What an optimal T2′ certificate looks like

Example 1: MgN at 3.75 Å (quartet), in cc-pVDZ

MgN, with its nuclei 3.75 Å apart along z. We keep 7 electrons in 26 localized ROHF/cc-pVDZ orbitals of the quartet, and freeze 12 core electrons. Filled in Hartree–Fock: 1 = s(Mg), 2 = s(N). Half filled: 3 = px(N), 4 = py(N), 5 = pz(N). Empty: 6 = px(Mg), 7 = py(Mg), 8 = pz(Mg). Outer (empty, and beyond the valence shells): 9–17 = s, px, py, pz, dxy, dyz, dz², dxz, dx²−y² on Mg; 18–26 = s, px, py, pz, dxy, dyz, dz², dxz, dx²−y² on N.

H is the Hamiltonian in these orbitals, defined by its integrals rounded to doubles, and E₀ is its lowest quartet energy, in this finite basis and not the continuum. Energies are in millihartree, measured from the Hartree–Fock energy, rounded to −253.99551 hartree. Hartree–Fock means the solution that our iterations reach, which need not be the lowest. Bounds are proved, rounding errors included, and other numbers are only computed. The bounds are rounded outwards, and the windows between them come from the printed numbers. A solve can stop short of its optimum, usually by under 0.1 millihartree, so two solves of the same program can differ slightly.

A lower bound L comes from a semidefinite program that writes H − L as a sum of squares, plus terms that vanish at this electron number and spin. The P, Q and G conditions supply the squares O†O in which O is a sum of terms a_p a_q (P), of terms a†_p a†_q (Q), or of terms a†_p a_q and a constant (G). The T2′ condition supplies (C + u)†(C + u) + (C + v)(C + v)†, whose three-body parts cancel. Here C is a sum of cubic terms a†_p a_q a_r, and u and v are sums of single annihilators. We take the state with S_z = S, and use the terms of T2′ that change S_z by ½. The dual program minimizes the energy over one- and two-electron density matrices that give the vanishing terms a zero mean and no allowed square a negative one. No real state need have these relaxed density matrices. A square's mean is a quadratic form in its coefficients, so each condition says that this form's matrix has no negative eigenvalue. To write it, we normal-order the terms with respect to Hartree–Fock, and count distinct products of spin-orbital operators as orthonormal.

An upper bound comes from a trial state, for which we try two or more choices of orbitals and starting point, suggested by a rough solve with T2′, and keep the most promising. Apart from the bound, we compute the state's second-order perturbation correction, from a random sample of its terms if there are too many to sum. After the rough solve, each solve starts near the trial state's density matrices or from an earlier solution, so a relaxed value that hardly affects the lower bound can stay too close to the trial state's.

A selected-CI trial state of about 200,000 determinants in natural orbitals gives E₀ ≤ −124.32, and second-order perturbation theory would lower its energy by less than 0.01. P, Q and G give E₀ ≥ −135.48, so the window between the bounds is 11.16 wide. Adding T2′ gives E₀ ≥ −124.47, a window of 0.15.

Where the energy is. The pair energy of two occupied orbitals is the mean of the terms of H that move an electron from each into the empty orbitals.
pair (a selection) | in the trial state | relaxed, with P, Q and G | relaxed, with T2′ too
1,1: s(Mg), s(Mg) | −30.1 | −28.8 | −30.1
1,5: s(Mg), pz(N) | −0.3 | −0.4 | −0.3
2,2: s(N), s(N) | −8.3 | −11.9 | −8.3
2,4: s(N), py(N) | −6.0 | −6.4 | −6.0
2,5: s(N), pz(N) | −6.0 | −6.5 | −6.0
3,4: px(N), py(N) | −6.6 | −7.8 | −6.6
4,5: py(N), pz(N) | −6.6 | −7.9 | −6.6
5,5: pz(N), pz(N) | −0.1 | −0.3 | −0.1

Where the slack is. The certificate isn't unique, since a conserved quantity such as N̂ times an annihilator can be moved between C and u and v. We move all of those out of C, which makes its coefficients traceless. A block's weight is the sum of its squared coefficients, its rank counts its orthogonal squares that weigh over 1 millihartree, and its slack is the mean of its squares in the trial state. The slacks add up to the window, apart from rounding. With T2′, the ranks can depend on how many squares our solver starts with, and need not be what the optimum requires. With P, Q and G alone:
block | rank | weight | slack
same-spin P | 452 | 48000 | 2.28
opposite-spin P | 461 | 42000 | 1.23
same-spin Q | 0 | under 1 | 0.00
opposite-spin Q | 3 | 350 | 0.79
spin-conserving G | 123 | 31000 | 5.72
spin-flip G | 121 | 8500 | 1.12
With T2′:
block | rank | weight | slack
same-spin P | 205 | 5400 | 0.00
opposite-spin P | 242 | 12000 | 0.00
same-spin Q | 0 | under 1 | 0.00
opposite-spin Q | 0 | under 1 | 0.00
spin-conserving G | 23 | 530 | 0.02
spin-flip G | 45 | 1200 | 0.00
T2′ | 81 | 38000 | 0.11

Dressed annihilators. The Hartree–Fock state is annihilated by a_s if s is empty and by a†_s if s is filled. So call a_s the leading term of s, in u if s is empty and in v if it is filled. Let Z be the Gram matrix of the T2′ squares' coefficients, and let W be its block on the leading terms. Column s of Z W⁻¹ defines a square τ_s with the coefficient 1 on the leading term of s and 0 on the other leading terms. Here W is nearly singular, so in forming the τ_s we don't count the leading terms of 6↑, 7↑, 8↑ and 1↓. With no repulsion, W could be f − μ on the empty orbitals and μ − f on the filled ones, for the Fock matrix f and a Fermi level μ. The table compares them, for the valence orbitals and one outer orbital of each type. It then gives, in thousandths, the trial state's mean of the leading term's square alone (n_s or 1 − n_s, for one spin), its mean of τ_s, and the mean of τ_s at the relaxed density matrices of P, Q and G, where a negative value is a violation. We start the solver with each W_ss near |f_ss − μ|. We stop it once the bound has settled, so a W_ss that hardly affects the bound can still be well off its optimal value.
orbital (a selection) | f_ss | W_ss | leading term alone | τ_s | τ_s, relaxed
1↑ s(Mg) | −255 | 76 | 69.5 | 0.07 | 4.0
1↓ s(Mg) | −252 | 19 | 70.7 | – | –
2↑ s(N) | −1152 | 848 | 5.5 | 0.01 | −2.8
2↓ s(N) | −740 | 348 | 24.1 | 0.03 | −11.0
3↑ px(N) | −566 | 214 | 11.2 | 0.03 | −3.8
3↓ px(N) | 210 | 26 | 5.4 | 0.24 | 6.4
4↑ py(N) | −566 | 214 | 11.2 | 0.03 | −3.8
4↓ py(N) | 210 | 26 | 5.4 | 0.24 | 6.4
5↑ pz(N) | −563 | 216 | 12.0 | 0.04 | −3.7
5↓ pz(N) | 207 | 44 | 6.7 | 0.15 | 8.0
6↑ px(Mg) | 72 | 4 | 21.8 | – | –
6↓ px(Mg) | 73 | 70 | 21.8 | 0.01 | 0.2
7↑ py(Mg) | 72 | 4 | 21.8 | – | –
7↓ py(Mg) | 73 | 70 | 21.8 | 0.01 | 0.2
8↑ pz(Mg) | 81 | 12 | 21.6 | – | –
8↓ pz(Mg) | 88 | 78 | 20.8 | 0.02 | 0.4
9↑ outer s(Mg) | 196 | 143 | 1.9 | 0.01 | 0.1
10↑ outer px(Mg) | 259 | 200 | 1.0 | 0.00 | 0.0
13↑ outer dxy(Mg) | 461 | 313 | 0.2 | 0.00 | 0.0
18↑ outer s(N) | 1043 | 854 | 4.1 | 0.00 | −0.5
19↑ outer px(N) | 881 | 715 | 5.0 | 0.00 | −0.3
22↑ outer dxy(N) | 1943 | 1727 | 3.9 | 0.00 | −0.4

Off the diagonal, for spin up:
orbitals (a selection) | f_st | W_st
1,5 (occupied) | 35 | −23
1,2 (occupied) | −20 | 14
15,21 (empty) | 79 | 69
7,11 (empty) | −75 | −16
8,12 (empty) | −71 | −19
15,18 (empty) | −61 | −52

Double excitations. If the state has the amplitude t on the excitation i↑ j↓ → a↑ b↓, then to first order τ_a needs the term −t a†_b↓ a_j↓ a_i↑ and τ_i the term t a†_j↓ a_b↓ a_a↑, in order to vanish on it. First-order perturbation theory with the diagonal of f gives t = −(ai|bj)/Δ, where Δ = f_aa + f_bb − f_ii − f_jj. The trial state's counterpart is ⟨a†_a↑ a†_b↓ a_j↓ a_i↑⟩.
i,j → a,b (a selection) | (ai|bj) | Δ | first-order t | trial state | coefficient in τ_a | in τ_i
1,1 → 7,7: s(Mg), s(Mg) → py(Mg), py(Mg) | 56 | 652 | −0.086 | −0.139 | – | −0.129
1,1 → 8,8: s(Mg), s(Mg) → pz(Mg), pz(Mg) | 56 | 676 | −0.083 | −0.133 | – | −0.133
1,1 → 9,9: s(Mg), s(Mg) → outer s(Mg), outer s(Mg) | 30 | 900 | −0.033 | −0.036 | 0.073 | −0.047
1,1 → 10,6: s(Mg), s(Mg) → outer px(Mg), px(Mg) | −22 | 839 | 0.026 | 0.028 | −0.073 | 0.017
2,2 → 18,18: s(N), s(N) → outer s(N), outer s(N) | 91 | 4096 | −0.022 | −0.027 | 0.027 | −0.022
2,2 → 19,3: s(N), s(N) → outer px(N), px(N) | −37 | 2983 | 0.012 | 0.018 | −0.018 | 0.019
2,2 → 21,5: s(N), s(N) → outer pz(N), pz(N) | −36 | 3013 | 0.012 | 0.018 | −0.016 | 0.020
3,2 → 19,18: px(N), s(N) → outer px(N), outer s(N) | 99 | 3348 | −0.030 | −0.033 | 0.038 | −0.028
3,2 → 26,3: px(N), s(N) → outer dx²−y²(N), px(N) | 101 | 3459 | −0.029 | −0.037 | 0.039 | −0.042
4,2 → 24,4: py(N), s(N) → outer dz²(N), py(N) | −59 | 3460 | 0.017 | 0.021 | −0.023 | 0.025
5,2 → 18,5: pz(N), s(N) → outer s(N), pz(N) | −27 | 2553 | 0.011 | 0.016 | −0.016 | 0.013
5,2 → 21,18: pz(N), s(N) → outer pz(N), outer s(N) | 98 | 3378 | −0.029 | −0.032 | 0.036 | −0.028
5,2 → 24,5: pz(N), s(N) → outer dz²(N), pz(N) | 117 | 3454 | −0.034 | −0.042 | 0.045 | −0.049
5,2 → 25,3: pz(N), s(N) → outer dxz(N), px(N) | 101 | 3456 | −0.029 | −0.036 | 0.039 | −0.040

Other terms. These are the largest coefficients of a†_p↓ a_q↓ a_r↑ in some of the τ_s for spin up. Before each we give the integral (sr|pq), to which its product with a†_s contributes.

τ_1, led by s(Mg):
p,q,r | (sr|pq) | coefficient
6,1,6: px(Mg), s(Mg), px(Mg) | 56 | −0.43
7,1,7: py(Mg), s(Mg), py(Mg) | 56 | −0.43
8,1,8: pz(Mg), s(Mg), pz(Mg) | 56 | −0.34
1,1,1: s(Mg), s(Mg), s(Mg) | 279 | −0.31
6,6,1: px(Mg), px(Mg), s(Mg) | 254 | −0.28
7,7,1: py(Mg), py(Mg), s(Mg) | 254 | −0.28
17,17,1: outer dx²−y²(Mg), outer dx²−y²(Mg), s(Mg) | 292 | −0.25
8,8,1: pz(Mg), pz(Mg), s(Mg) | 255 | −0.25

τ_2, led by s(N):
p,q,r | (sr|pq) | coefficient
2,4,4: s(N), py(N), py(N) | 138 | −0.13
2,3,3: s(N), px(N), px(N) | 138 | −0.13
2,5,5: s(N), pz(N), pz(N) | 137 | −0.13
18,4,20: outer s(N), py(N), outer py(N) | 36 | −0.13
18,3,19: outer s(N), px(N), outer px(N) | 36 | −0.13
18,5,21: outer s(N), pz(N), outer pz(N) | 36 | −0.12
20,4,18: outer py(N), py(N), outer s(N) | 99 | −0.10
19,3,18: outer px(N), px(N), outer s(N) | 99 | −0.10

τ_5, led by pz(N):
p,q,r | (sr|pq) | coefficient
5,24,2: pz(N), outer dz²(N), s(N) | 117 | −0.25
4,23,2: py(N), outer dyz(N), s(N) | 101 | −0.24
3,25,2: px(N), outer dxz(N), s(N) | 101 | −0.24
5,2,24: pz(N), s(N), outer dz²(N) | 117 | −0.23
24,5,24: outer dz²(N), pz(N), outer dz²(N) | 127 | −0.22
3,2,25: px(N), s(N), outer dxz(N) | 101 | −0.21
4,2,23: py(N), s(N), outer dyz(N) | 101 | −0.21
2,2,5: s(N), s(N), pz(N) | 666 | −0.21

τ_18, led by outer s(N):
p,q,r | (sr|pq) | coefficient
5,2,21: pz(N), s(N), outer pz(N) | 94 | 0.05
4,2,20: py(N), s(N), outer py(N) | 95 | 0.05
2,2,2: s(N), s(N), s(N) | −148 | −0.05
3,2,19: px(N), s(N), outer px(N) | 95 | 0.04
19,3,18: outer px(N), px(N), outer s(N) | −113 | 0.04
20,4,18: outer py(N), py(N), outer s(N) | −113 | 0.04
21,5,18: outer pz(N), pz(N), outer s(N) | −111 | 0.04
5,5,2: pz(N), pz(N), s(N) | −144 | −0.04

How the squares rebuild H. The term a†_s↑ a†_p↓ a_q↓ a_r↑ has the coefficient (sr|pq) in H. The T2′ squares supply it through products of a cubic term with a single operator from u or v, which can carry any of the four indices, and through products of two cubic terms. Up to rounding, the parts in each row add up to the integral.
integral (a selection) | value | single s | single r | single p | single q | two cubic terms | P | Q and G
(2,3|2,3) | 138 | 104 | 1 | 12 | 6 | 13 | 1 | 0
(2,3|26,3) | 101 | 24 | 57 | 9 | 1 | 9 | 1 | 0
(2,5|2,5) | 137 | 106 | 0 | 12 | 6 | 11 | 1 | 0
(2,5|3,25) | 101 | 57 | 0 | 0 | 29 | 9 | 2 | 4
(2,5|24,5) | 117 | 29 | 54 | 17 | 2 | 14 | 0 | 0
(2,18|4,20) | 99 | 29 | 26 | 1 | 32 | 2 | 4 | 7
(2,18|5,21) | 98 | 28 | 27 | 1 | 30 | 2 | 4 | 7
(4,20|4,20) | 132 | 10 | 40 | 1 | 56 | 8 | 8 | 8
(5,21|5,21) | 129 | 9 | 40 | 1 | 56 | 9 | 8 | 8

Example 2: the radical C₄H₁₀P (SMILES [CH2]C(C)(C)P), in the valence orbitals of 6-31G

The definitions and methods carry over from above, with every symbol now referring to this example.

The radical C₄H₁₀P (SMILES [CH2]C(C)(C)P, with its heavy atoms numbered from the left). Its nuclei are fixed at these points, in Å:
C1 −0.606 −1.523 0
C2 −0.452 −0.094 0
C3 −0.976 0.586 −1.262
C4 −0.976 0.586 1.262
P 1.494 0.244 0
H6 −0.613 −2.076 0.921
H7 −0.613 −2.076 −0.921
H8 −2.062 0.508 −1.298
H9 −0.703 1.64 −1.271
H10 −0.567 0.114 −2.153
H11 −2.062 0.508 1.298
H12 −0.567 0.114 2.153
H13 −0.703 1.64 1.271
H14 1.774 −0.684 1.005
H15 1.774 −0.684 −1.005
We keep 31 electrons in 30 localized ROHF/6-31G valence orbitals of the doublet, freeze 18 core electrons and leave out everything beyond the span of the intrinsic atomic orbitals (built on a minimal ANO-RCC basis). Filled in Hartree–Fock: 1 = σ(C1–C2), 2 = σ(C1–H6), 3 = σ(C1–H7), 4 = σ(C2–C3), 5 = σ(C2–C4), 6 = σ(C2–P), 7 = σ(C3–H8), 8 = σ(C3–H9), 9 = σ(C3–H10), 10 = σ(C4–H11), 11 = σ(C4–H12), 12 = σ(C4–H13), 13 = sp(P), 14 = σ(P–H14), 15 = σ(P–H15). Half filled: 16 = p(C1). Empty: 17 = σ*(C1–C2), 18 = σ*(C1–H6), 19 = σ*(C1–H7), 20 = σ*(C2–C3), 21 = σ*(C2–C4), 22 = σ*(C2–P), 23 = σ*(C3–H8), 24 = σ*(C3–H9), 25 = σ*(C3–H10), 26 = σ*(C4–H11), 27 = σ*(C4–H12), 28 = σ*(C4–H13), 29 = σ*(P–H14), 30 = σ*(P–H15).

H is the Hamiltonian in these orbitals, defined by its integrals rounded to doubles, and E₀ is its lowest doublet energy, in this finite basis and not the continuum. Energies are in millihartree, measured from the Hartree–Fock energy, rounded to −497.83887 hartree.

A selected-CI trial state of about 2 million determinants in localized orbitals gives E₀ ≤ −305.6, and second-order perturbation theory would lower its energy by 2.1. P, Q and G give E₀ ≥ −428.1, so the window between the bounds is 122.5 wide. Adding T2′ gives E₀ ≥ −310.6, a window of 5.0.

Where the energy is.
pair (a selection) | in the trial state | relaxed, with P, Q and G | relaxed, with T2′ too
1,1: σ(C1–C2), σ(C1–C2) | −11.3 | −16.3 | −11.5
3,3: σ(C1–H7), σ(C1–H7) | −14.2 | −17.7 | −14.3
5,5: σ(C2–C4), σ(C2–C4) | −13.2 | −18.1 | −13.4
5,6: σ(C2–C4), σ(C2–P) | −4.6 | −7.6 | −4.8
6,6: σ(C2–P), σ(C2–P) | −12.3 | −15.2 | −12.4
8,8: σ(C3–H9), σ(C3–H9) | −14.8 | −18.7 | −14.9
13,13: sp(P), sp(P) | −4.3 | −7.3 | −4.4
15,15: σ(P–H15), σ(P–H15) | −13.9 | −15.7 | −14.0

Where the slack is. With P, Q and G alone:
block | rank | weight | slack
same-spin P | 35 | 2700 | 3.96
opposite-spin P | 78 | 3100 | 6.21
same-spin Q | 47 | 2200 | 4.20
opposite-spin Q | 106 | 5500 | 13.47
spin-conserving G | 280 | 34000 | 80.32
spin-flip G | 162 | 7000 | 14.31
With T2′:
block | rank | weight | slack
same-spin P | 0 | under 1 | 0.00
opposite-spin P | 18 | 1100 | 0.08
same-spin Q | 0 | under 1 | 0.00
opposite-spin Q | 18 | 2100 | 0.12
spin-conserving G | 21 | 2600 | 0.75
spin-flip G | 8 | 46 | 0.00
T2′ | 60 | 30000 | 4.02

Dressed annihilators.
orbital | f_ss | W_ss | leading term alone | τ_s | τ_s, relaxed
1↑ σ(C1–C2) | −801 | 538 | 10.6 | 0.21 | −7.0
1↓ σ(C1–C2) | −767 | 411 | 11.9 | 0.28 | −8.9
2↑ σ(C1–H6) | −704 | 473 | 10.1 | 0.12 | −3.5
2↓ σ(C1–H6) | −664 | 352 | 11.7 | 0.16 | −5.1
3↑ σ(C1–H7) | −704 | 473 | 10.1 | 0.12 | −3.5
3↓ σ(C1–H7) | −664 | 352 | 11.7 | 0.16 | −5.1
4↑ σ(C2–C3) | −715 | 447 | 13.0 | 0.28 | −10.4
4↓ σ(C2–C3) | −711 | 365 | 13.3 | 0.35 | −10.6
5↑ σ(C2–C4) | −715 | 447 | 13.0 | 0.28 | −10.4
5↓ σ(C2–C4) | −711 | 365 | 13.3 | 0.35 | −10.6
6↑ σ(C2–P) | −589 | 363 | 17.3 | 0.34 | −8.6
6↓ σ(C2–P) | −563 | 263 | 23.8 | 0.53 | −13.4
7↑ σ(C3–H8) | −655 | 439 | 11.1 | 0.14 | −4.6
7↓ σ(C3–H8) | −654 | 348 | 11.1 | 0.16 | −4.5
8↑ σ(C3–H9) | −656 | 437 | 11.1 | 0.14 | −4.4
8↓ σ(C3–H9) | −656 | 347 | 11.1 | 0.15 | −4.5
9↑ σ(C3–H10) | −659 | 440 | 11.1 | 0.13 | −4.4
9↓ σ(C3–H10) | −659 | 350 | 11.1 | 0.15 | −4.3
10↑ σ(C4–H11) | −655 | 439 | 11.1 | 0.14 | −4.6
10↓ σ(C4–H11) | −654 | 348 | 11.1 | 0.16 | −4.5
11↑ σ(C4–H12) | −659 | 441 | 11.1 | 0.13 | −4.4
11↓ σ(C4–H12) | −659 | 350 | 11.1 | 0.15 | −4.3
12↑ σ(C4–H13) | −656 | 437 | 11.1 | 0.14 | −4.4
12↓ σ(C4–H13) | −656 | 347 | 11.1 | 0.15 | −4.5
13↑ sp(P) | −482 | 274 | 5.4 | 0.18 | −0.8
13↓ sp(P) | −469 | 199 | 9.1 | 0.41 | −3.1
14↑ σ(P–H14) | −607 | 395 | 12.8 | 0.11 | −2.6
14↓ σ(P–H14) | −605 | 314 | 13.0 | 0.13 | −2.8
15↑ σ(P–H15) | −607 | 395 | 12.8 | 0.11 | −2.6
15↓ σ(P–H15) | −605 | 314 | 13.0 | 0.13 | −2.8
16↑ p(C1) | −340 | 110 | 11.2 | 0.47 | −4.4
16↓ p(C1) | 164 | 91 | 14.4 | 0.85 | −6.7
17↑ σ*(C1–C2) | 720 | 492 | 12.0 | 0.24 | −9.5
17↓ σ*(C1–C2) | 746 | 619 | 10.6 | 0.19 | −7.2
18↑ σ*(C1–H6) | 659 | 471 | 11.5 | 0.14 | −5.5
18↓ σ*(C1–H6) | 684 | 583 | 10.1 | 0.11 | −3.7
19↑ σ*(C1–H7) | 659 | 471 | 11.5 | 0.14 | −5.5
19↓ σ*(C1–H7) | 684 | 583 | 10.1 | 0.11 | −3.7
20↑ σ*(C2–C3) | 623 | 403 | 13.1 | 0.28 | −9.1
20↓ σ*(C2–C3) | 626 | 486 | 13.0 | 0.25 | −9.0
21↑ σ*(C2–C4) | 623 | 403 | 13.1 | 0.28 | −9.1
21↓ σ*(C2–C4) | 626 | 486 | 13.0 | 0.25 | −9.0
22↑ σ*(C2–P) | 325 | 164 | 25.4 | 0.64 | −11.1
22↓ σ*(C2–P) | 344 | 259 | 20.6 | 0.38 | −10.7
23↑ σ*(C3–H8) | 644 | 463 | 11.1 | 0.14 | −4.4
23↓ σ*(C3–H8) | 645 | 550 | 11.0 | 0.12 | −4.4
24↑ σ*(C3–H9) | 645 | 463 | 11.1 | 0.14 | −4.2
24↓ σ*(C3–H9) | 646 | 550 | 11.0 | 0.12 | −4.3
25↑ σ*(C3–H10) | 644 | 461 | 11.0 | 0.13 | −4.2
25↓ σ*(C3–H10) | 644 | 548 | 11.0 | 0.12 | −4.3
26↑ σ*(C4–H11) | 644 | 463 | 11.1 | 0.14 | −4.4
26↓ σ*(C4–H11) | 645 | 550 | 11.0 | 0.12 | −4.4
27↑ σ*(C4–H12) | 644 | 461 | 11.0 | 0.13 | −4.2
27↓ σ*(C4–H12) | 644 | 548 | 11.0 | 0.12 | −4.2
28↑ σ*(C4–H13) | 645 | 463 | 11.1 | 0.14 | −4.2
28↓ σ*(C4–H13) | 646 | 550 | 11.0 | 0.12 | −4.3
29↑ σ*(P–H14) | 408 | 260 | 15.0 | 0.19 | −5.0
29↓ σ*(P–H14) | 409 | 353 | 14.7 | 0.15 | −5.8
30↑ σ*(P–H15) | 408 | 260 | 15.0 | 0.19 | −5.0
30↓ σ*(P–H15) | 409 | 353 | 14.7 | 0.15 | −5.8

Off the diagonal, for spin up:
orbitals (a selection) | f_st | W_st
1,3 (occupied) | −118 | 100
2,3 (occupied) | −117 | 107
13,14 (occupied) | −114 | 110
1,5 (occupied) | −105 | 91
18,19 (empty) | −60 | −48
18,21 (empty) | −59 | −52
18,20 (empty) | 54 | 46
29,30 (empty) | 53 | 50

Double excitations.
i,j → a,b (a selection) | (ai|bj) | Δ | first-order t | trial state | coefficient in τ_a | in τ_i
1,1 → 17,17: σ(C1–C2), σ(C1–C2) → σ*(C1–C2), σ*(C1–C2) | 150 | 3034 | −0.049 | −0.068 | 0.061 | −0.064
1,6 → 17,22: σ(C1–C2), σ(C2–P) → σ*(C1–C2), σ*(C2–P) | −54 | 2428 | 0.022 | 0.026 | −0.024 | 0.024
3,3 → 19,19: σ(C1–H7), σ(C1–H7) → σ*(C1–H7), σ*(C1–H7) | 158 | 2711 | −0.058 | −0.086 | 0.074 | −0.074
4,6 → 20,22: σ(C2–C3), σ(C2–P) → σ*(C2–C3), σ*(C2–P) | 51 | 2245 | −0.023 | −0.026 | 0.025 | −0.025
5,5 → 21,21: σ(C2–C4), σ(C2–C4) → σ*(C2–C4), σ*(C2–C4) | 152 | 2675 | −0.057 | −0.079 | 0.074 | −0.074
6,1 → 22,17: σ(C2–P), σ(C1–C2) → σ*(C2–P), σ*(C1–C2) | −54 | 2427 | 0.022 | 0.025 | −0.026 | 0.026
6,5 → 22,21: σ(C2–P), σ(C2–C4) → σ*(C2–P), σ*(C2–C4) | 51 | 2251 | −0.023 | −0.025 | 0.026 | −0.027
6,6 → 22,22: σ(C2–P), σ(C2–P) → σ*(C2–P), σ*(C2–P) | 121 | 1821 | −0.066 | −0.097 | 0.096 | −0.099
10,10 → 26,26: σ(C4–H11), σ(C4–H11) → σ*(C4–H11), σ*(C4–H11) | 158 | 2598 | −0.061 | −0.090 | 0.076 | −0.076
13,13 → 22,22: sp(P), sp(P) → σ*(C2–P), σ*(C2–P) | 31 | 1620 | −0.019 | −0.024 | 0.020 | −0.026
13,13 → 30,30: sp(P), sp(P) → σ*(P–H15), σ*(P–H15) | 41 | 1768 | −0.023 | −0.030 | 0.031 | −0.031
13,15 → 30,30: sp(P), σ(P–H15) → σ*(P–H15), σ*(P–H15) | −12 | 1904 | 0.006 | 0.020 | −0.017 | 0.024
14,14 → 29,29: σ(P–H14), σ(P–H14) → σ*(P–H14), σ*(P–H14) | 133 | 2029 | −0.066 | −0.102 | 0.081 | −0.098
16,1 → 17,16: p(C1), σ(C1–C2) → σ*(C1–C2), p(C1) | 27 | 1991 | −0.014 | −0.030 | 0.028 | −0.029
16,3 → 19,16: p(C1), σ(C1–H7) → σ*(C1–H7), p(C1) | 27 | 1827 | −0.015 | −0.034 | 0.030 | −0.033
16,6 → 22,16: p(C1), σ(C2–P) → σ*(C2–P), p(C1) | −19 | 1392 | 0.014 | 0.050 | −0.037 | 0.033
16,6 → 22,22: p(C1), σ(C2–P) → σ*(C2–P), σ*(C2–P) | −21 | 1572 | 0.013 | 0.026 | −0.031 | 0.037
16,13 → 22,16: p(C1), sp(P) → σ*(C2–P), p(C1) | 10 | 1298 | −0.008 | −0.029 | 0.019 | −0.014

Other terms.

τ_4, led by σ(C2–C3):
p,q,r | (sr|pq) | coefficient
25,25,20: σ*(C3–H10), σ*(C3–H10), σ*(C2–C3) | −99 | 0.13
24,24,20: σ*(C3–H9), σ*(C3–H9), σ*(C2–C3) | −98 | 0.13
23,23,20: σ*(C3–H8), σ*(C3–H8), σ*(C2–C3) | −98 | 0.13
9,9,20: σ(C3–H10), σ(C3–H10), σ*(C2–C3) | −93 | 0.12
8,8,20: σ(C3–H9), σ(C3–H9), σ*(C2–C3) | −93 | 0.12
7,7,20: σ(C3–H8), σ(C3–H8), σ*(C2–C3) | −92 | 0.12
20,20,4: σ*(C2–C3), σ*(C2–C3), σ(C2–C3) | 624 | −0.10
4,4,4: σ(C2–C3), σ(C2–C3), σ(C2–C3) | 678 | −0.09

τ_17, led by σ*(C1–C2):
p,q,r | (sr|pq) | coefficient
1,1,17: σ(C1–C2), σ(C1–C2), σ*(C1–C2) | 653 | 0.08
16,16,1: p(C1), p(C1), σ(C1–C2) | 93 | 0.07
17,1,1: σ*(C1–C2), σ(C1–C2), σ(C1–C2) | 150 | 0.06
3,3,1: σ(C1–H7), σ(C1–H7), σ(C1–C2) | 92 | 0.06
2,2,1: σ(C1–H6), σ(C1–H6), σ(C1–C2) | 92 | 0.06
19,19,1: σ*(C1–H7), σ*(C1–H7), σ(C1–C2) | 97 | 0.06
18,18,1: σ*(C1–H6), σ*(C1–H6), σ(C1–C2) | 97 | 0.06
17,17,17: σ*(C1–C2), σ*(C1–C2), σ*(C1–C2) | 645 | 0.06

How the squares rebuild H.
integral (a selection) | value | single s | single r | single p | single q | two cubic terms | P | Q and G
(1,16|1,16) | 34 | 11 | 0 | 17 | 0 | −1 | 0 | 7
(1,16|17,16) | 27 | 6 | 1 | 17 | 2 | 1 | 0 | 0
(1,17|6,16) | 28 | 6 | 7 | 3 | 3 | −1 | 0 | 9
(2,16|2,16) | 40 | 16 | 0 | 13 | 2 | −1 | 0 | 10
(3,16|19,16) | 27 | 5 | 1 | 17 | 2 | 2 | 0 | 0
(7,23|7,23) | 158 | 32 | 35 | 24 | 43 | −20 | 9 | 34
(11,27|11,27) | 158 | 32 | 35 | 24 | 43 | −19 | 9 | 34
(16,17|16,17) | 26 | 1 | 11 | 0 | 10 | 0 | 3 | 1
(16,19|16,19) | 25 | 1 | 8 | 0 | 9 | 1 | 4 | 1